Raising a lower bound one operator at a time: 5 electrons in 5 orbitals of the thioformyl radical with its C–H bond stretched to 1.90 Å

The thioformyl radical (CHS, SMILES [CH]=S), with its C–H bond stretched from 1.08 to 1.90 Å. It lies in the xy plane. Bond lengths in Å: C–S 1.56. We keep 5 electrons in 5 localized ROHF/6-31G* orbitals of the doublet, and freeze the other 18. Filled in the mean field: 1 = sp(C), 2 = πz(C–S). Half filled: 3 = s(H). Empty: 4 = πz*(C–S), 5 = π*(C–S).

Let a_p and b_p remove an up and a down electron from orbital p, and E_pq = a_p†a_q + b_p†b_q. Then H = Σ h_pq E_pq + ½ Σ (pq|rs) (E_pq E_rs − δ_qr E_ps) is defined by these rounded integrals, with h_pq = h_qp and (pq|rs) = (qp|rs) = (rs|pq). Any others are set to zero. That can drop small repulsion integrals. With that and the rounding, this H is only a model of the active space. Energies are in millihartree.
h11 = −2143, h22 = −1694, h33 = −1452, h44 = −1711, h55 = −1727, h13 = 62, h15 = 70, h24 = −239, h35 = 102
(11|11) = 626, (11|22) = 315, (11|33) = 331, (11|44) = 480, (11|55) = 484, (22|22) = 423, (22|33) = 204, (22|44) = 390, (22|55) = 357, (33|33) = 556, (33|44) = 254, (33|55) = 291, (44|44) = 494, (44|55) = 449, (55|55) = 493
(12|12) = 17, (13|13) = 43, (14|14) = 72, (15|15) = 69, (23|23) = 2, (24|24) = 101, (25|25) = 10, (34|34) = 6, (35|35) = 38, (45|45) = 22
(11|13) = −70, (11|15) = −25, (11|24) = 128, (11|35) = −23, (22|13) = −30, (22|15) = −10, (22|24) = −24, (22|35) = −36, (33|13) = 65, (33|15) = −10, (33|24) = 43, (33|35) = 86, (44|13) = −59, (44|15) = −18, (44|24) = 81, (44|35) = −36, (55|13) = −47, (55|15) = −24, (55|24) = 74, (55|35) = −32
(12|14) = 34, (12|23) = −4, (12|34) = −8, (12|45) = −2, (13|15) = −14, (13|24) = −21, (13|35) = 32, (14|23) = −8, (14|25) = −2, (14|34) = −18, (14|45) = −5, (15|24) = −6, (15|35) = −13, (23|25) = −2, (23|34) = 2, (24|35) = 2, (25|45) = 7, (34|45) = −3

E₀ is the lowest energy of this finite-basis H for 5 electrons with total spin 1/2. ⟨H⟩ is linear in the moments γ_pq = ⟨E_pq⟩ and Γ(pq|rs) = ⟨E_pq E_rs⟩ − δ_qr γ_ps, the spin-free one- and two-electron reduced density matrices (RDMs). As H is real, we can take the state to be real, with γ_pq = γ_qp and Γ(pq|rs) = Γ(rs|pq) = Γ(qp|sr). Minimizing ⟨H⟩ over all values of the moments that meet a chosen set of necessary conditions is a semidefinite program, and gives a lower bound (the variational 2-RDM method, or bootstrap).

Our operators are the excitations E_pq, the triplet excitations M_pq = √6 b_p†a_q, the singlet pairs S_pq = b_q a_p + b_p a_q, the triplet pairs T_pq = √6 a_q a_p, the hole pairs S† and T†, and c_p = √2 a_p and c†. The square roots only clear fractions. Averaging a state over all directions of its spin leaves γ and Γ unchanged, so we always do so, for trial states too. Then γ and Γ determine the averages of our operators' products. Normal ordering gives
⟨E_pq†E_rs⟩ = δ_pr γ_qs + Γ(qp|rs)
⟨M_pq†M_rs⟩ = 3δ_pr γ_qs − Γ(qp|rs) − 2Γ(qs|rp)
⟨S_pq†S_rs⟩ = Γ(pr|qs) + Γ(ps|qr)
⟨T_pq†T_rs⟩ = Γ(pr|qs) − Γ(ps|qr)
For holes, add 2δ_pq w_rs + 2δ_rs w_pq − δ_ps w_rq − δ_rq w_ps to each Γ(pq|rs), where w = δ − γ.

The N-representability conditions that we impose are:
- Sum rules, two for the number of electrons and one for the total spin: Σ γ_pp = 5, Σ_r Γ(pq|rr) = 4γ_pq and Σ Γ(pq|qp) = −4.
- Box bounds: 0 ≤ γ_pp ≤ 2, 0 ≤ Γ(pp|qq) ≤ 4, and any other γ is within ±1 and Γ within ±2.
- ⟨A†A⟩ ≥ 0 for each single operator A above.
- The square O†O has ⟨O†O⟩ ≥ 0 for every real combination O of the operators in a chosen basis, so that their moment matrix ⟨A†B⟩ is positive semidefinite. It has a block for each type of operator, and the constant 1 counts as type E. Complete blocks give the P (S, T), Q (S†, T†) and G (E, M) conditions.

This H is small enough to diagonalize, so we do that first. To make a trial state, we take the main kets of the exact lowest state, and optimize and round their amplitudes. This trial state, which we don't normalize, gives an upper bound. In its kets, pq creates the singlet pair a_p†b_q† + a_q†b_p†, pp creates a_p†b_p†, and a lone p creates a_p†.
ψ = 50|11 22 3⟩ − 7|11 44 3⟩ − 7|13 22 5⟩ − 4|11 22 5⟩ − 4|22 44 3⟩ − 4|22 55 3⟩ − 3|15 22 3⟩ − 3|22 33 1⟩ + 2|11 24 3⟩ − 2|22 44 1⟩ − 2|24 33 1⟩ − |13 24 5⟩ + |13 44 5⟩ − |14 23 5⟩ − |14 33 2⟩
Its energy is U ≈ −5861.937, and its correlation energy, counted from its first ket, is 36. The orbitals hold 1.94, 1.96, 1.00, 0.06 and 0.05 electrons, each rounded separately. By the gap we mean U minus the lower bound, and by a gain or loss a rise or fall of the lower bound. We also solve with complete blocks beforehand, and use that bound and E₀ to judge our progress and decide when to stop.

We start with the operators that come nearest to annihilating ψ, those whose ⟨A†A⟩ in ψ is under 0.3 times its average over all states with this number and spin:
Block E: all but the constant, E11, E22, E31, E32, E33, E41, E42, E43, E51, E52 and E53
Block M: all but M31, M32, M33, M41, M42, M43, M51, M52 and M53
Block S: all but S11, S12, S13, S22 and S23
Block S†: all but S34†, S35†, S44†, S45† and S55†
Block T: all but T12, T13 and T23
Block T†: all but T34†, T35† and T45†
Block c: c4, c5
Block c†: c1†, c2†
The bound is then −6872.

At each step we look for single operators or small groups that would rule out the current minimizer, and shortlist them, mainly by cheap estimates that use ψ. We try each candidate by solving again, and keep the one that raises the bound most per operator. Those that we show or work through are picked afterwards: the winner, and a sample that favours large gains and violations. Choices are made before rounding, and ties or very near ties are broken arbitrarily. Gains, losses and computed bounds follow from the rounded gaps, so a very small gain or loss shows as zero. Moments, matrix entries, weights and other diagnostics are each rounded from unrounded values, so they can disagree in the last digits, or show as zero when small. Numbers are computed in floating point unless they are called proved. Proved bounds are rounded outwards, and the windows between them come from the printed numbers, as do percentages. By the minimizer we mean the optimal moments, taken near their analytic centre if they aren't unique.

In tables, O combines the new operators, and perhaps some already in the basis, so that its square has a negative average at the minimizer.

Steps 1 to 3, showing only what we keep:
step | gap | add | O | ⟨O†O⟩ | in ψ | gain
1 | 1010 | S44† | S44† + 0.9 S11† − 0.8 S13† | −11 | 3.3 | 368
2 | 642 | E51 | E15 + E51 | −3.9 | 1.6 | 268
3 | 374 | E31 | E35 + 0.9 E31 | −3.5 | 0.50 | 141

The dual solution is a certificate: it writes ⟨H⟩ as the bound plus nonnegative terms, such as weighted squares. A term's slack is its value in ψ, so the slacks add up to the gap and show where the bound, or ψ, falls short. In a tight certificate, an operator's square can therefore have a large weight only if the operator nearly annihilates ψ. A certificate's split into squares isn't unique, so squares that we quote in different places can come from different splits.

Step 4. The gap is 232.5. We try 36 candidates, and show 8.
Terms with most slack, taking at most one from each block: the square of E51 + 0.78 E15 − 0.47 E55 − 0.2 E24 + … with weight 41 has 71; 16(2 − Γ(14|23)) has 32; the square of S22† + 0.69 S11† + 0.6 S44† − 0.34 S13† + … with weight 40 has 26.
The off-diagonal moments that lower the minimizer's energy most, relative to ψ, are Γ(13|33) = −1.61 (0.06 in ψ; coefficient 130 in ⟨H⟩, counting every term with this moment), γ13 = −0.98 (0.08 in ψ; coefficient 124 in ⟨H⟩), Γ(11|24) = −0.35 (0.13 in ψ; coefficient 256 in ⟨H⟩) and Γ(13|35) = −1.96 (−0.22 in ψ; coefficient 64 in ⟨H⟩).
add | O | ⟨O†O⟩ | in ψ | gain
E22 | E22 + 0.8 E13 + 0.8 E31 − 0.7 E55 | −3.8 | 4.9 | 19.7
E32 | E32 − 0.9 E25 − 0.8 E14 | −5.5 | 1.0 | 46.1
M31 | M24 + M31 | −6.9 | 2.9 | 61.5
M33 | M13 − 0.9 M33 | −7.0 | 2.8 | 54.6
M53 | M53 − 0.7 M24 − 0.6 M13 | −3.3 | 2.8 | 8.7
S12 | S34 − 0.9 S12 | −3.5 | 1.5 | 50.1
S55† | S22† + S55† | −6.9 | 3.9 | 35.6
T45† | T23† + 0.8 T45† − 0.6 T12† | −3.0 | 3.7 | 6.7
We keep M31, which moves an electron from sp(C) to s(H) and flips its spin.

Step 5. The gap is 171.0. We try 34 candidates, and show 10.
Terms with most slack: the square of E15 + 0.75 E51 − 0.3 E24 − 0.26 E35 + … with weight 42 has 39; the square of S22† + 0.69 S11† + 0.55 S44† − 0.34 S13† + … with weight 44 has 22; 10(2 + Γ(25|25)) has 20.
Off the diagonal, the energy is lowered most by Γ(22|35) = 1.97 (−0.17 in ψ; coefficient −72 in ⟨H⟩), Γ(11|35) = 2 (−0.16 in ψ; coefficient −46 in ⟨H⟩) and γ24 = 0.24 (0.07 in ψ; coefficient −478 in ⟨H⟩).
The minimizer has Γ(13|35) = −1.13 (−0.22 in ψ; coefficient 64 in ⟨H⟩) and Γ(13|31) = 0.24 (−0.93 in ψ; coefficient 43 in ⟨H⟩). For A = T13† and B = T35†,
⟨A†A⟩ = 6 − 3γ11 − 3γ33 + Γ(11|33) − Γ(13|31) = 0.00
⟨A†B⟩ = 3γ15 + Γ(13|35) − Γ(15|33) = −1.43, ⟨B†B⟩ = 6 − 3γ33 − 3γ55 + Γ(33|55) − Γ(35|53) = 1.01
So O = A + 0.7B has ⟨O†O⟩ = −1.5, against 1.2 in ψ.
Adding T35† gains 10.6.
Other candidates:
add | O | ⟨O†O⟩ | in ψ | gain
1 | E24 + 0.8 E35 + 0.7 E55 − 1 | −1.5 | 1.0 | 14.2
E52 | E52 − 0.8 E14 + 0.8 E25 | −5.3 | 1.9 | 33.4
M33 | M35 − 0.9 M33 | −5.6 | 2.9 | 31.5
M43 | M25 − 0.9 M43 | −4.9 | 2.4 | 4.6
M52 | M52 + 0.8 M23 − 0.8 M25 | −15 | 5.8 | 35.4
M53 | M53 + 0.7 M15 − 0.7 M24 | −3.7 | 3.0 | 6.2
S22 | S55 + 0.7 S22 | −4.1 | 1.9 | 31.2
S55† | S22† + S55† | −6.5 | 3.9 | 34.3
T23 | T23 + 0.9 T34 − 0.7 T25 | −7.4 | 3.2 | 16.5
We keep M52, which moves an electron from πz(C–S) to π*(C–S) and flips its spin.

If a square averages to −v at the minimizer, forcing it up to zero should raise the bound by about kv²/2, where k is its stiffness. A new operator often gains more than that, since it allows other squares too. One extra solve gives the stiffness of every square: 1/k = gᵀ(∇²Φ)⁻¹g, where g is the gradient of that average with respect to the independent moments, and Φ = −μ Σ log det is the interior-point solver's barrier, summed over the blocks and scalar inequalities, at the central path's point with μ = gap/200. These estimates can be a poor guide, so we leave them out at steps where box bounds account for much of the gap.

Step 6. The gap is 135.6. We try 33 candidates, and show 9.
The minimizer has Γ(11|35) = 1.98 (−0.16 in ψ; coefficient −46 in ⟨H⟩), Γ(13|51) = −0.89 (0.09 in ψ; coefficient −28 in ⟨H⟩), Γ(11|33) = 1.09, Γ(11|55) = 0.87, Γ(13|31) = 0.16 and Γ(15|51) = −0.55. For O = T13 − 0.9 T15,
⟨O†O⟩ = [Γ(11|33) − Γ(13|31)] + 0.81[Γ(11|55) − Γ(15|51)] − 1.8[Γ(11|35) − Γ(13|51)] = 0.93 + 1.15 − 5.17 = −3.09, against 3.4 in ψ.
Adding T13 would give the enlarged matrix the lowest eigenvalue −2.6, whose eigenvector's square has stiffness 6.9, which suggests a gain of 23. It gains 15.5.
Other candidates:
add | lowest eigenvector of the enlarged matrix | eigenvalue −v | eigenvector's square in ψ | k | kv²/2 | gain
1 | 0.6 E35 + 0.4 E24 + 0.3 E55 − 0.6 + … | −0.53 | 0.34 | 92 | 13 | 13.1
E11 | 0.7 E35 − 0.5 E11 + 0.3 E31 + 0.2 E15 + … | −0.94 | 1.2 | 21 | 9.3 | 9.5
M33 | 0.7 M33 − 0.5 M35 − 0.4 M24 − 0.3 M15 + … | −5.1 | 1.4 | 4.7 | 61 | 32.8
M42 | 0.7 M35 + 0.5 M42 + 0.3 M15 − 0.3 M24 + … | −2.0 | 1.3 | 3.6 | 7.2 | 7.0
M53 | 0.7 M53 + 0.5 M24 + 0.4 M15 − 0.3 M55 + … | −3.6 | 1.5 | 2.7 | 17 | 9.1
S35† | 0.6 S35† + 0.6 S33† + 0.4 S13† − 0.2 S22† + … | −2.2 | 0.40 | 18 | 44 | 27.9
S45† | 0.7 S23† − 0.6 S45† + 0.3 S12† − 0.2 S25† + … | −0.83 | 0.59 | 13 | 4.5 | 5.1
T23 | 0.7 T23 + 0.5 T34 + 0.4 T45 − 0.4 T25 + … | −4.0 | 1.4 | 4.6 | 37 | 19.4
We keep M33, which flips the spin in s(H).

Step 7. The gap is 102.8. We try 30 candidates, and show 14.
Slack in each block or other part of the certificate, leaving out any that rounds to zero: box bounds 4, E 43, M 33, S 4, S† 18, T† 1.
Terms with most slack: the square of E15 + 0.58 E51 − 0.41 E35 − 0.32 E31 + … with weight 59 has 30; the square of S22† + 0.71 S11† + 0.45 S44† − 0.32 S13† + … with weight 55 has 16; the square of M35 + 0.82 M15 − 0.65 M31 + 0.64 M13 + … with weight 8.4 has 14.
(a) The minimizer has Γ(15|15) = −0.79 (−0.15 in ψ; coefficient 69 in ⟨H⟩), Γ(11|11) = 1.25 (1.90 in ψ), γ55 = 0.50 (0.05 in ψ), γ11 = 1.56 and Γ(55|55) = 0.11. For O = S11† + 0.6 S55†,
⟨O†O⟩ = [4 − 4γ11 + 2Γ(11|11)] + 0.36[4 − 4γ55 + 2Γ(55|55)] + 2.4Γ(15|15) = 0.26 + 0.80 − 1.90 = −0.84, against 1.1 in ψ.
Adding S55† would give eigenvalue −0.88 and stiffness 22, so we expect 8.5. It gains 16.8.
(b) The minimizer has Γ(25|34) = 2 (0.00 in ψ; coefficient 0 in ⟨H⟩) and Γ(24|35) = −1.19 (0.00 in ψ; coefficient 4 in ⟨H⟩). For A = T23† and B = T45†,
⟨A†A⟩ = 6 − 3γ22 − 3γ33 + Γ(22|33) − Γ(23|32) = 0.01
⟨A†B⟩ = Γ(24|35) − Γ(25|34) = −3.19, ⟨B†B⟩ = 6 − 3γ44 − 3γ55 + Γ(44|55) − Γ(45|54) = 4.15
So O = A + 0.5B has ⟨O†O⟩ = −2.1, against 1.5 in ψ.
Adding T45† would give eigenvalue −1.8 and stiffness 4.1, so we expect 6.6. It gains 4.2.
(c) The minimizer has Γ(25|34) = 2 (0.00 in ψ; coefficient 0 in ⟨H⟩), γ33 = 0.97, γ44 = 0.30, Γ(22|44) = 0.08, Γ(24|35) = −1.19, Γ(24|42) = −0.01, Γ(33|55) = 0.59 and Γ(35|53) = −0.13. For O = M24 + 0.8 M53,
⟨O†O⟩ = [3γ44 − 2Γ(22|44) − Γ(24|42)] + 0.64[3γ33 − 2Γ(33|55) − Γ(35|53)] − 1.6[Γ(24|35) + 2Γ(25|34)] = 0.75 + 1.19 − 4.50 = −2.56, against 2.0 in ψ.
Adding M53 would give eigenvalue −1.8 and stiffness 3.4, so we expect 5.5. It gains 3.7.
Gains from other candidates: the constant → 5.0; E22 → 4.3; E42 → 14.2; E43 → 4.0; M42 → 6.7; S12 → 2.6; S23 → 2.8; S34† → 3.3; S45† → 3.1; T23 → 4.2; T35† → 0.4.
We keep S55†, which puts a singlet pair into π*(C–S).

Step 8. The gap is 86.0. We try 28 candidates.
Off the diagonal, the energy is lowered most by Γ(11|24) = −0.11 (0.13 in ψ; coefficient 256 in ⟨H⟩), γ24 = 0.17 (0.07 in ψ; coefficient −478 in ⟨H⟩) and Γ(13|33) = −0.19 (0.06 in ψ; coefficient 130 in ⟨H⟩).
As a check, we then solve for each operator not yet in block E, with these gains: the constant → 6.5; E11 → 1.3; E22 → 4.8; E32 → 0.8; E33 → 18.5; E41 → 1.2; E42 → 14.6; E43 → 4.1; E52 → 4.0; E53 → 7.4.
And for each not yet in block M: M32 → 4.5; M41 → 2.5; M42 → 5.4; M43 → 0.5; M51 → 0.2; M53 → 4.2.
And for each not yet in block S: S11 → 5.4; S12 → 2.1; S13 → 11.8; S22 → 0.5; S23 → 3.3.
And for each not yet in block S†: S34† → 4.6; S35† → 11.1; S45† → 3.9.
And for each not yet in block T: T12 → 0.0; T13 → 0.0; T23 → 4.5.
And for each not yet in block T†: T34† → 2.9; T35† → 1.0; T45† → 3.8.
The best of these is also the best of our candidates. We keep E33, which counts the electrons in s(H). The new certificate has E33 in the square of E24 + 0.43 E44 − 0.42 E31 − 0.34 E33 − 0.26 E13 + …, with weight 49, and its cross terms with E33 supply 23 of the coefficient 130 of Γ(13|33) in ⟨H⟩.

Step 9. The gap is 67.5. We try 28 candidates, and show 13.
Slack by part: box bounds 4, E 19, M 18, S 4, S† 21, T† 2.
(a) The minimizer has Γ(33|44) = 0.28 (0.06 in ψ) and Γ(13|24) = 0.33 (0.06 in ψ; coefficient −42 in ⟨H⟩). For A = M34, B = M14, C = M25 and D = M32,
⟨A†A⟩ = 3γ44 − 2Γ(33|44) − Γ(34|43) = 0.065
⟨A†B⟩ = −2Γ(13|44) − Γ(14|43) = −0.087, ⟨B†B⟩ = 3γ44 − 2Γ(11|44) − Γ(14|41) = 0.341
⟨A†C⟩ = −2Γ(23|45) − Γ(25|43) = 0.002, ⟨B†C⟩ = −2Γ(12|54) − Γ(14|52) = 0.009, ⟨C†C⟩ = 3γ55 − 2Γ(22|55) − Γ(25|52) = 0.19
⟨A†D⟩ = 3γ24 − Γ(23|34) − 2Γ(24|33) = −0.074, ⟨B†D⟩ = −2Γ(13|24) − Γ(14|23) = −0.802, ⟨C†D⟩ = −3Γ(23|25) = 0.24, ⟨D†D⟩ = 3γ22 − 2Γ(22|33) − Γ(23|32) = 2.96
So O = A + 0.8B − 0.3C + 0.3D has ⟨O†O⟩ = −0.051, against 0.36 in ψ.
Adding M32 would give eigenvalue −0.059 and stiffness 23, so we expect less than 0.1. It gains 0.2.
(b) The minimizer has Γ(25|34) = 2 (0.00 in ψ; coefficient 0 in ⟨H⟩), Γ(24|35) = −1.21 (0.00 in ψ; coefficient 4 in ⟨H⟩), Γ(22|33) = 1.67, Γ(23|32) = −0.80, Γ(44|55) = 0.20 and Γ(45|54) = −0.16. For O = T45 + 0.7 T23,
⟨O†O⟩ = [Γ(44|55) − Γ(45|54)] + 0.49[Γ(22|33) − Γ(23|32)] + 1.4[Γ(24|35) − Γ(25|34)] = 0.36 + 1.21 − 4.49 = −2.92, against 1.4 in ψ.
Adding T23 would give eigenvalue −2.0 and stiffness 4.4, so we expect 8.8. It gains 3.1.
(c) The minimizer has γ33 = 0.98, γ44 = 0.16, Γ(24|42) = 0.00 and Γ(35|53) = 0.03. For O = E24 + 0.7 E53,
⟨O†O⟩ = [γ44 + Γ(24|42)] + 0.49[γ33 + Γ(35|53)] + 1.4Γ(24|35) = 0.16 + 0.49 − 1.69 = −1.04, against 0.54 in ψ.
Adding E53 would give eigenvalue −0.85 and stiffness 17, so we expect 6.1. It gains 8.4.
Gains from other candidates: the constant → 8.6; E42 → 14.3; E43 → 4.3; M42 → 5.3; M43 → 0.6; M53 → 4.3; S11 → 3.2; S12 → 2.1; S13 → 3.5; T45† → 4.1.
We keep E42, which moves an electron from πz(C–S) to πz*(C–S). To see why E24 and E42 go together, note that E24|11 44 3⟩ = E42|11 22 3⟩. These kets have amplitudes −7 and 50 in ψ, so they cancel in E24 + 0.14 E42. Its square averages to 0.011 in ψ, against 0.048 for E24 alone. The new certificate has E42 in the square of E24 + 0.31 E44 + 0.24 E42 − 0.2 E33 + …, with weight 79, and its cross terms with E42 supply 38 of the coefficient 101 of Γ(24|24) in ⟨H⟩.

Step 10. The gap is 53.2. We try 29 candidates, and show 6.
Terms with most slack: the square of S11† + 0.65 S22† − 0.49 S13† + 0.36 S44† + … with weight 53 has 12; the square of E24 − 0.8 E35 + 0.68 E15 − 0.57 E31 + … with weight 32 has 9; the square of M35 − 0.66 M11 − 0.53 M24 − 0.48 M31 + … with weight 15 has 7.
The minimizer has Γ(11|22) = 3.52 (3.80 in ψ) and Γ(14|23) = 0.24 (0.00 in ψ; coefficient −16 in ⟨H⟩). For A = S12† and B = S34†,
⟨A†A⟩ = 2 − γ11 − γ22 + Γ(11|22) + Γ(12|21) = 0.09
⟨A†B⟩ = Γ(13|24) + Γ(14|23) = 0.45, ⟨B†B⟩ = 2 − γ33 − γ44 + Γ(33|44) + Γ(34|43) = 1.01
So O = A − 0.4B has ⟨O†O⟩ = −0.11, against 0.11 in ψ.
Adding S34† would give eigenvalue −0.11 and stiffness 130, so we expect 0.8. It gains 1.7.
Other candidates:
add | eigenvector | −v | in ψ | k | kv²/2 | gain
E22 | 0.6 E44 − 0.6 E33 + 0.3 E24 + 0.3 E22 + … | −0.14 | 0.027 | 330 | 3.2 | 9.8
M42 | 0.7 M15 − 0.5 M24 + 0.3 M42 + 0.3 M13 + … | −0.41 | 0.38 | 5.3 | 0.4 | 1.6
M42, M51 | 0.6 M15 − 0.6 M24 + 0.3 M42 − 0.2 M51 + … | −0.71 | 0.43 | 2.3 | 0.6 | 3.3
S35† | 0.7 S13† + 0.4 S35† − 0.4 S11† + 0.3 S33† + … | −0.24 | 0.15 | 180 | 5.2 | 9.4
T35† | 0.9 T13† + 0.4 T15† + 0.2 T35† + … | −0.064 | 0.063 | 220 | 0.5 | 0.9
We keep E22, which counts the electrons in πz(C–S). Note that E33|11 22 3⟩ = 0.5 E22|11 22 3⟩. So this ket of ψ is annihilated by E33 − 0.5 E22. Its square averages to 0.036 in ψ, against 1.0 for E33 alone. The new certificate has E22 in the square of E33 + 0.84 E35 − 0.77 E44 + 0.48 E13 − 0.43 E22 + 0.32 E31 + …, with weight 52, and its cross terms with E22 supply −35 of the coefficient −60 of Γ(13|22) in ⟨H⟩.

Step 11. The gap is 43.4. We try 27 candidates, and show 11.
(a) The minimizer has Γ(13|35) = −0.50 (−0.22 in ψ; coefficient 64 in ⟨H⟩) and Γ(11|13) = 0.18 (0.07 in ψ; coefficient −140 in ⟨H⟩). For A = S13†, B = S11†, C = S35† and D = S44†,
⟨A†A⟩ = 2 − γ11 − γ33 + Γ(11|33) + Γ(13|31) = 0.28
⟨A†B⟩ = −2γ13 + 2Γ(11|13) = −0.03, ⟨B†B⟩ = 4 − 4γ11 + 2Γ(11|11) = 0.23
⟨A†C⟩ = −γ15 + Γ(13|35) + Γ(15|33) = −0.52, ⟨B†C⟩ = 2Γ(13|15) = 0.28, ⟨C†C⟩ = 2 − γ33 − γ55 + Γ(33|55) + Γ(35|53) = 1.04
⟨A†D⟩ = 2Γ(14|34) = 0.55, ⟨B†D⟩ = 2Γ(14|14) = −0.50, ⟨C†D⟩ = 2Γ(34|54) = 0.06, ⟨D†D⟩ = 4 − 4γ44 + 2Γ(44|44) = 3.58
So O = A − 0.7B + 0.6C − 0.2D has ⟨O†O⟩ = −0.28, against 0.24 in ψ.
Adding S35† would give eigenvalue −0.25 and stiffness 260, so we expect 8.1. It gains 8.5.
(b) The minimizer has Γ(14|25) = 0.89 (0.02 in ψ; coefficient −4 in ⟨H⟩), γ11 = 1.81, γ44 = 0.14, Γ(11|55) = 0.13, Γ(15|24) = 0.07, Γ(15|51) = −0.10, Γ(22|44) = 0.06 and Γ(24|42) = 0.00. For O = M24 + 0.3 M51,
⟨O†O⟩ = [3γ44 − 2Γ(22|44) − Γ(24|42)] + 0.09[3γ11 − 2Γ(11|55) − Γ(15|51)] − 0.6[2Γ(14|25) + Γ(15|24)] = 0.30 + 0.47 − 1.11 = −0.34, against 0.60 in ψ.
Adding M51 would give eigenvalue −0.54 and stiffness 4.6, so we expect 0.7. It gains 2.4.
Gains from other candidates: E11 → 6.4; M41 → 2.3; M42 → 1.5; M43 → 2.2; S11, S13 and S22 → 9.9; S13 → 2.2; S34† → 0.6; S45† → 1.5; T34† → 0.1.
We keep S35†, which puts a singlet pair into s(H) and π*(C–S). Note that S13†|13 22 5⟩ = 2 S35†|11 22 3⟩ and S13†|15 22 3⟩ = −S35†|11 22 3⟩. In ψ, |13 22 5⟩, |15 22 3⟩ and |11 22 3⟩ have amplitudes −7, −3 and 50, so they cancel in S13† + 0.22 S35†. Its square averages to 0.010 in ψ, against 0.060 for S13† alone. The new certificate has S35† in the square of S13† − 0.75 S11† + 0.58 S33† + 0.34 S35† + …, with weight 40, and its cross terms with S35† supply 28 of the coefficient 64 of Γ(13|35) in ⟨H⟩.

Step 12. The gap is 34.9. We try 25 candidates, and show 7.
Off the diagonal, the energy is lowered most by Γ(11|13) = 0.19 (0.07 in ψ; coefficient −140 in ⟨H⟩), γ24 = 0.103 (0.070 in ψ; coefficient −478 in ⟨H⟩), γ35 = −0.16 (−0.09 in ψ; coefficient 204 in ⟨H⟩) and Γ(13|22) = 0.37 (0.15 in ψ; coefficient −60 in ⟨H⟩).
add | eigenvector | −v | in ψ | k | kv²/2 | gain
E41 | 0.9 E25 − 0.4 E41 − 0.2 E14 + 0.2 E23 + … | −0.47 | 0.29 | 15 | 1.7 | 2.7
M42 | 0.7 M15 − 0.4 M24 + 0.4 M42 + 0.3 M13 + … | −0.78 | 0.54 | 4.8 | 1.5 | 4.4
M43 | 0.7 M14 − 0.6 M25 + 0.3 M43 − 0.2 M12 + … | −0.12 | 0.24 | 19 | 0.1 | 0.5
M51 | 0.9 M24 + 0.3 M51 − 0.3 M15 + 0.2 M31 + … | −0.57 | 0.71 | 6.4 | 1.0 | 2.9
S12 | 0.9 S45 − 0.4 S12 + 0.3 S34 + … | −0.49 | 0.31 | 18 | 2.2 | 3.2
S23 | 0.9 S45 + 0.4 S23 + 0.1 S25 − 0.09 S14 + … | −0.16 | 0.13 | 6.5 | 0.1 | 0.4
S45† | 0.8 S12† − 0.4 S45† − 0.3 S23† + 0.09 S14† + … | −0.45 | 0.35 | 12 | 1.2 | 2.7
We keep M42, which moves an electron from πz(C–S) to πz*(C–S) and flips its spin. Note that M24|11 44 3⟩ = −M42|11 22 3⟩. These kets have amplitudes −7 and 50 in ψ, so they cancel in M24 − 0.14 M42. Its square averages to 0.0060 in ψ, against 0.12 for M24 alone. The new certificate has M42 in the square of M24 + 0.51 M11 + 0.41 M22 − 0.2 M42 + …, with weight 19, and its cross terms with M42 supply 23 of the coefficient 101 of Γ(24|24) in ⟨H⟩.

Step 13. The gap is 30.5. We try 26 candidates, and show 8.
Slack by part: E 7.1, M 8.0, S 1.7, S† 13.2, T† 0.5.
(a) The minimizer has Γ(22|55) = 0.295 (0.09 in ψ), Γ(44|55) = 0.124 (0.00 in ψ), γ44 = 0.132 (0.06 in ψ), γ22 = 1.876, γ55 = 0.175, Γ(22|22) = 1.840, Γ(22|44) = 0.041, Γ(44|44) = 0.058 and Γ(55|55) = 0.01. For O = E44 + 0.7 E22 − 0.5 E55 − 1.3,
⟨O†O⟩ = [γ44 + Γ(44|44)] + 0.49[γ22 + Γ(22|22)] + 0.25[γ55 + Γ(55|55)] + 1.69 + 1.4Γ(22|44) − Γ(44|55) − 2.6γ44 − 0.7Γ(22|55) − 1.82γ22 + 1.3γ55 = 3.747 (diagonal) − 3.803 (cross terms) = −0.056, against 0.062 in ψ.
Adding the constant would give eigenvalue −0.034 and stiffness 3400, so we expect 2.0. It gains 4.6.
(b) The minimizer has Γ(11|11) = 1.756 (1.90 in ψ), γ11 = 1.828, Γ(11|22) = 3.564, Γ(11|55) = 0.081 and Γ(55|55) = 0.010. For O = E22 − E55 − 0.93 E11,
⟨O†O⟩ = [γ22 + Γ(22|22)] + [γ55 + Γ(55|55)] + 0.8649[γ11 + Γ(11|11)] − 2Γ(22|55) − 1.86Γ(11|22) + 1.86Γ(11|55) = 3.716 + 0.185 + 3.100 − 0.590 − 6.629 + 0.151 = −0.067, against 0.12 in ψ.
Adding E11 would give eigenvalue −0.15 and stiffness 240, so we expect 2.7. It gains 4.6.
Gains from other candidates: E32 → 0.6; M41 and M43 → 1.7; S11 → 1.7; S22 → 0.5; S23 → 0.3; S45† → 0.6.
We keep the constant.

Step 14. The gap is 25.88. We try 23 candidates, and show 10.
Terms with most slack: the square of S11† − 0.52 S13† + 0.22 S44† + 0.21 S22† + … with weight 83 has 7; the square of M11 − 0.62 M15 − 0.38 M13 + 0.35 M24 + … with weight 25 has 5.
(a) The minimizer has Γ(14|14) = −0.26 (−0.15 in ψ; coefficient 72 in ⟨H⟩) and Γ(24|24) = −0.35 (−0.27 in ψ; coefficient 101 in ⟨H⟩). For A = S44, B = S11, C = S13 and D = S22,
⟨A†A⟩ = 2Γ(44|44) = 0.169
⟨A†B⟩ = 2Γ(14|14) = −0.53, ⟨B†B⟩ = 2Γ(11|11) = 3.60
⟨A†C⟩ = 2Γ(14|34) = 0.18, ⟨B†C⟩ = 2Γ(11|13) = 0.35, ⟨C†C⟩ = Γ(11|33) + Γ(13|31) = 1.02
⟨A†D⟩ = 2Γ(24|24) = −0.70, ⟨B†D⟩ = 2Γ(12|12) = 0.09, ⟨C†D⟩ = 2Γ(12|32) = −0.01, ⟨D†D⟩ = 2Γ(22|22) = 3.75
So O = A + 0.2B − 0.2C + 0.2D has ⟨O†O⟩ = −0.080, against 0.087 in ψ.
Adding S11, S13 and S22 would give eigenvalue −0.22 and stiffness 120, so we expect 2.9. They gain 4.08, and separately they gain 1.70, 0.26 and 0.03.
(b) The minimizer has Γ(15|15) = −0.27 (−0.15 in ψ; coefficient 69 in ⟨H⟩), Γ(45|45) = −0.023 (0.012 in ψ; coefficient 22 in ⟨H⟩), Γ(14|14) = −0.26 (−0.15 in ψ; coefficient 72 in ⟨H⟩), Γ(11|11) = 1.80, Γ(44|44) = 0.08 and Γ(55|55) = 0.01. For O = S55 + 0.6 S44 + 0.2 S11,
⟨O†O⟩ = 2Γ(55|55) + 0.72Γ(44|44) + 0.08Γ(11|11) + 2.4Γ(45|45) + 0.8Γ(15|15) + 0.48Γ(14|14) = 0.020 + 0.058 + 0.144 − 0.055 − 0.216 − 0.125 = −0.174, against 0.053 in ψ.
Adding S11 would give eigenvalue −0.12 and stiffness 150, so we expect 1.1. It gains 1.70.
Gains from other candidates: E41 → 0.14; E53 → 0.77; M41 → 0.04; M43 → 0.04; M51 → 0.73; M53 → 0.34; S22 → 0.03; T35† → 0.24.
We keep S11, which takes a singlet pair from sp(C). Note that S55|22 55 3⟩ = S11|11 22 3⟩. These kets have amplitudes −4 and 50 in ψ, so they cancel in S55 + 0.08 S11. Its square averages to 0.00069 in ψ, against 0.024 for S55 alone. The new certificate has S11 in the square of S55 + 0.46 S33 + 0.35 S44 + 0.19 S11 + …, with weight 20, and its cross terms with S11 supply 15 of the coefficient 69 of Γ(15|15) in ⟨H⟩.

Step 15. The gap is 24.18. We try 22 candidates, and show 7.
Off the diagonal, the energy is lowered most by γ35 = −0.16 (−0.09 in ψ; coefficient 204 in ⟨H⟩), Γ(11|13) = 0.18 (0.07 in ψ; coefficient −140 in ⟨H⟩), Γ(13|22) = 0.32 (0.15 in ψ; coefficient −60 in ⟨H⟩) and Γ(13|35) = −0.37 (−0.22 in ψ; coefficient 64 in ⟨H⟩).
add | eigenvector | −v | in ψ | k | kv²/2 | gain
E32, E41, E43 | 0.7 E14 − 0.4 E23 − 0.3 E25 + 0.3 E54 + … | −0.061 | 0.043 | 290 | 0.54 | 1.57
E41, E43 | 0.7 E14 − 0.4 E23 − 0.3 E25 + 0.3 E54 + … | −0.055 | 0.037 | 320 | 0.48 | 1.13
E53 | 0.7 E24 + 0.5 E13 + 0.3 E53 − 0.2 E15 + … | −0.045 | 0.040 | 280 | 0.28 | 0.70
M51 | 0.7 M15 − 0.6 M24 + 0.3 M13 − 0.1 M51 + … | −0.061 | 0.083 | 140 | 0.26 | 0.91
S13 | 0.5 S44 + 0.5 S55 − 0.4 S35 − 0.4 S13 + … | −0.10 | 0.076 | 130 | 0.65 | 1.15
S22 | 0.9 S44 + 0.3 S55 + 0.2 S11 + 0.2 S22 + … | −0.046 | 0.037 | 320 | 0.34 | 0.68
T35† | 0.9 T13† + 0.4 T15† + 0.2 T35† + 0.08 T24† | −0.024 | 0.070 | 430 | 0.12 | 0.17
We keep S13, which takes a singlet pair from sp(C) and s(H).

Step 16. The gap is 23.03. We try 19 candidates, and show 8.
add | eigenvector | −v | in ψ | k | kv²/2 | gain
E53 | 0.7 E24 + 0.6 E13 + 0.3 E53 − 0.1 E31 + … | −0.059 | 0.042 | 240 | 0.42 | 0.78
M32, M41, M43 | 0.7 M14 − 0.5 M25 − 0.4 M23 + 0.2 M21 + … | −0.083 | 0.10 | 96 | 0.33 | 0.81
M51 | 0.7 M15 − 0.5 M24 + 0.3 M35 − 0.1 M51 + … | −0.071 | 0.069 | 170 | 0.43 | 1.17
S22 | 0.9 S44 + 0.3 S55 + 0.2 S22 + 0.2 S11 + … | −0.067 | 0.038 | 340 | 0.76 | 1.23
S23 | 0.9 S45 − 0.4 S14 + 0.3 S34 + 0.1 S23 + … | −0.010 | 0.027 | 470 | 0.02 | 0.07
S34† | 0.8 S12† + 0.4 S14† + 0.3 S25† − 0.2 S34† + … | −0.011 | 0.029 | 980 | 0.06 | 0.27
S34†, S45† | 0.8 S12† − 0.4 S23† + 0.3 S14† + 0.2 S25† + … | −0.022 | 0.041 | 560 | 0.14 | 0.53
S45† | 0.7 S14† + 0.6 S12† − 0.4 S23† − 0.07 S45† + … | −0.0076 | 0.028 | 2900 | 0.08 | 0.27
We keep S22, which takes a singlet pair from πz(C–S). The new certificate has S22 in the square of S44 + 0.26 S55 − 0.22 S15 + 0.17 S22 + …, with weight 28, and its cross terms with S22 supply 20 of the coefficient 101 of Γ(24|24) in ⟨H⟩.

Step 17. The gap is 21.80. We try 15 candidates, and show 6.
add | eigenvector | −v | in ψ | k | kv²/2 | gain
E53 | 0.8 E24 + 0.5 E13 + 0.3 E53 − 0.1 E31 + … | −0.058 | 0.042 | 260 | 0.44 | 0.83
M41 | 0.7 M14 + 0.4 M34 − 0.4 M12 − 0.1 M41 + … | −0.031 | 0.062 | 210 | 0.10 | 0.18
M51 | 0.8 M15 − 0.4 M24 + 0.3 M13 − 0.1 M51 + … | −0.069 | 0.073 | 190 | 0.45 | 1.32
S12 | 0.7 S45 + 0.6 S34 − 0.3 S14 − 0.2 S12 + … | −0.039 | 0.047 | 600 | 0.46 | 0.72
S34† | 0.8 S12† + 0.3 S14† − 0.3 S23† − 0.2 S34† + … | −0.022 | 0.046 | 700 | 0.17 | 0.58
T35† | 0.9 T13† − 0.4 T24† + 0.2 T15† + 0.1 T35† | −0.026 | 0.043 | 380 | 0.13 | 0.26
We keep M51, which moves an electron from sp(C) to π*(C–S) and flips its spin. The new certificate has M51 in the square of M15 − 0.66 M11 + 0.39 M35 − 0.1 M51 + …, with weight 26, and its cross terms with M51 supply 16 of the coefficient 69 of Γ(15|15) in ⟨H⟩.

Step 18. The gap is 20.48. We try 16 candidates, and show 9.
Slack by part: E 6.5, M 5.3, S 3.3, S† 5.4.
add | eigenvector | −v | in ψ | k | kv²/2 | gain
E32 | 0.7 E12 − 0.5 E34 − 0.4 E21 + 0.1 E32 + … | −0.0071 | 0.031 | 1200 | 0.03 | 0.10
E41 | 0.7 E14 − 0.5 E23 − 0.4 E25 + 0.1 E41 + … | −0.019 | 0.025 | 540 | 0.10 | 0.26
E43 | 0.6 E45 + 0.5 E25 − 0.4 E21 + 0.1 E43 + … | −0.0086 | 0.020 | 1600 | 0.06 | 0.17
E53 | 0.8 E24 + 0.5 E13 + 0.3 E53 − 0.1 E31 + … | −0.050 | 0.039 | 310 | 0.39 | 0.89
M32, M41, M43 | 0.8 M14 − 0.3 M23 + 0.3 M34 − 0.3 M25 + … | −0.087 | 0.10 | 130 | 0.49 | 0.92
M41 | 0.7 M14 + 0.4 M34 − 0.4 M12 − 0.1 M41 + … | −0.054 | 0.065 | 190 | 0.28 | 0.42
S12 | 0.7 S34 + 0.5 S45 − 0.5 S14 − 0.1 S12 + … | −0.030 | 0.050 | 1100 | 0.50 | 0.74
S12, S23 | 0.8 S45 + 0.5 S34 − 0.3 S14 + 0.2 S23 + … | −0.052 | 0.062 | 250 | 0.34 | 0.91
S34† | 0.9 S12† − 0.3 S34† + 0.2 S14† + 0.1 S23† + … | −0.035 | 0.049 | 510 | 0.31 | 0.77
We keep E53, which moves an electron from s(H) to π*(C–S). The new certificate has E53 in the square of E33 + 0.69 E13 + 0.67 E35 + 0.14 E53 + …, with weight 50, and its cross terms with E53 supply 9.3 of the coefficient 38 of Γ(35|35) in ⟨H⟩.

With 18 operators added, the bound is −5881.53 and the gap is 19.59. We stop here, because little is left to gain in this way.

To judge what completing one block would gain, we can add up kv²/2 over the negative eigenvectors that it would have at the last minimizer:
block | lowest eigenvalue | Σ kv²/2 | gain
E | −0.038 | 0.43 | 0.87
M | −0.078 | 0.61 | 1.14
S | −0.037 | 0.35 | 0.75
S† | −0.030 | 0.28 | 0.77
T | 0.039 | 0 | 0.00
T† | −0.014 | 0.06 | 0.09
Completing every block, which gives all of P, Q and G, would leave a gap of 17.47. Adding the T1 and T2 conditions as well, ⟨O†O + OO†⟩ ≥ 0 for every cubic O, would leave 4.09.

The sum-of-squares certificate for the conditions that we chose, rounded to rational numbers and verified in exact arithmetic, proves E₀ ≥ −5881.53. These are some of its main squares:
weight | operator | slack
117 | E24 − 0.73 E22 − 0.4 E44 + 1.77 + … | 3.3
98 | E33 + 0.65 E35 + 0.59 E13 − 0.42 + … | 1.2
64 | S11† − 0.37 S15† − 0.34 S13† + 0.29 S24† + … | 3.0
32 | S44 + 0.23 S55 + 0.18 S11 + 0.17 S22 + … | 1.2
28 | M15 − 0.57 M11 + 0.27 M35 + 0.2 M13 + … | 1.7
17 | S22† − 0.72 S24† + 0.24 S13† + 0.14 S44† + … | 0.3
Since E24 puts an electron into the nearly full πz(C–S), it nearly annihilates ψ, and its square averages to only 0.048 there.

With the trial state, we have proved −5881.53 ≤ E₀ ≤ −5861.93, a window of 19.60, or 54% of ψ's correlation energy. Our earlier diagonalization gave E₀ ≈ −5864.54, so the lower bound is off by 16.99 and the upper by 2.61.